³⁷Ar in the d3/2–f7/2 shell model with a Gaussian force

³⁷Ar is modelled as two protons and three neutrons outside an inert ³²S core, in the finite basis of the orbits 0d3/2 and 0f7/2 at ε = 0 and 2.9 MeV. They interact only through the force v exp(−r₁₂²/(0.6 b)²), for oscillator orbitals of length b, with v = −60, −60, 12 and 12 MeV in triplet-even, singlet-even, triplet-odd and singlet-odd states. Bound the ground-state energy E, the lowest of 1,362 levels.

Bounds are rounded outwards (lower ones down, upper ones up). Gaps come from the printed numbers.

Diagonal elements of the interaction V, in MeV:
d3/2–d3/2, J = 0…3: −1.27, −0.85, −0.27, −1.13
d3/2–f7/2, J = 2…5: −1.82, −0.73, −0.46, −1.08 (T = 0) and 0.14, −0.16, 0.04, −0.89 (T = 1)
f7/2–f7/2, J = 0…7: −1.68, −0.85, −0.42, −0.49, −0.22, −0.52, −0.13, −1.13
Between J = 0 pairs in d3/2, f7/2, V ≈ [−1.27, −1.47; −1.47, −1.68].

Average over all determinants of protons (d3/2)², neutrons (d3/2)³. Pair counts times means of the unrounded V, isospin 0 then 1, are 3.75·(−1.0477) + 6.25·(−0.4395) for d3/2–d3/2. With Σε = 0, this centroid gives E ≤ −6.67.

H is the sum over 10 pairs of V + (ε₁ + ε₂)/4, whose lowest eigenvalues, with their (J, T), are at least −2.311 (0⁺, 1), −1.200 (1⁺, 0), −1.175 (3⁺, 0) and −1.093 (2⁻, 0). So E ≥ 10·(−2.311) ≥ −23.11. By Sasaki's bound one pair state holds at most (5 − 1)/2 = 2 pairs, so filling the multiplets gives E ≥ 6·(−2.311) + 4·(−1.200) ≥ −18.67.

Minimizing ⟨H⟩ over two-body density matrices that obey necessary conditions gives a lower bound. Coupled to good angular momentum, the matrix has 24 entries, with ⟨T²⟩ ≥ 3/4. D, Q and G require ⟨O†O⟩ ≥ 0 for O = aa, a†a† and a†a, and T1 and T2 require ⟨O†O + OO†⟩ ≥ 0 for a†a†a† and a†a†a, in blocks labelled by the rank, parity and isospin of O. Where a row's optimum clearly violates a block not yet imposed, one is named.
conditions | blocks, largest size | E ≥ | gap | violated eigenvalue | time
D | 16, 2 | −23.11 | 675% | G(1⁺, 0): −1.3 | 20 ms
DQ | 32, 2 | −23.11 | 675% | G(1⁺, 0): −1.3 | 30 ms
DG | 40, 2 | −10.35 | 74% | T2(5/2⁺, 1/2): −0.032 | 40 ms
DQG | 56, 2 | −10.35 | 74% | T2(5/2⁺, 1/2): −0.032 | 50 ms
+T1 | 89, 7 | −10.35 | 74% | T2(5/2⁺, 1/2): −0.032 | 0.1 s
+T2 | 128, 20 | −9.89 | 52% | – | 0.3 s
From above, Hartree–Fock (0.2 s) gives −7.33 and diagonalization in the better parity sector (684 states, 40 ms) gives −8.79. So −9.89 ≤ E ≤ −8.79 MeV, with the lower bound from the +T2 row, whose own certificate isn't printed. Gaps to that upper bound are shares of 2.12 MeV, the trial state's gain below the centroid.

In the trial state, the DQG certificate's squares make up its gap of 1.56 MeV (G 82%, D 18%). Of its 24 G blocks, these matter most. Listed, from unrounded values, are the lowest eigenvalue at the DQ optimum, the MeV lost if the block is dropped, its squares' value in the trial state, and the main transitions in its leading square.
block | eigenvalue | loss | value | transitions
(1⁺, 0) | −1.25 | 0.69 | 0.16 | 78% f7/2→f7/2, 22% d3/2→d3/2
(3⁺, 0) | −1.25 | 0.61 | 0.53 | 63% f7/2→f7/2, 37% d3/2→d3/2
(2⁻, 0) | −0.59 | 0.55 | 0.08 | 96% f7/2→d3/2, 4% d3/2→f7/2
(5⁻, 0) | −0.59 | 0.21 | 0.16 | 90% f7/2→d3/2, 10% d3/2→f7/2
(2⁻, 1) | −0.06 | 0.14 | 0.14 | 95% f7/2→d3/2, 5% d3/2→f7/2
(3⁻, 0) | −0.59 | 0.068 | 0.09 | 93% f7/2→d3/2, 7% d3/2→f7/2
(4⁻, 0) | −0.59 | 0.045 | 0.07 | 96% f7/2→d3/2
(5⁺, 0) | −0.31 | 0.0088 | 0.02 | 100% f7/2→f7/2

The orbits' occupations (uncertified), and the number of pairs in the fullest J = 0 isotriplet, with I the total spin:
optimum | d3/2 | f7/2 | pairs | ⟨I²⟩
DQ | 3.34 | 1.66 | 10.00 | −116.0
DQG | 4.38 | 0.62 | 2.45 | 0.3
+T1 | 4.38 | 0.62 | 2.45 | 0.3
+T2 | 4.55 | 0.45 | 2.52 | 0.3
Hartree–Fock | 5.00 | 0 | 1.50 | 7.0
diagonalization | 4.71 | 0.29 | 1.90 | 3.8
The +T2 optimum is still no state, as an odd number of nucleons has ⟨I²⟩ ≥ 3/4.

Neighbouring nuclei, with the same H, have these two lower bounds and upper bound:
nucleus | DQG | +T2, proton number fixed exactly | E ≤
³⁵Ar | −4.35 | −3.82 | −3.75
³⁶Ar | −7.84 | −7.56 | −7.52
³⁷Ar | −10.35 | −9.64 | −8.79
³⁸Ar | −12.72 | −11.82 | −11.75
³⁹Ar | −14.85 | −12.32 | −11.24
For ³⁷Ar itself, fixing the proton number sharpens the result to E ≥ −9.64 MeV. Removing a neutron from ³⁷Ar changes E by 1.23 to 2.12 MeV. E(³⁶Ar) + E(³⁸Ar) − 2E(³⁷Ar) is between −1.80 and 0.01, which leaves its sign open.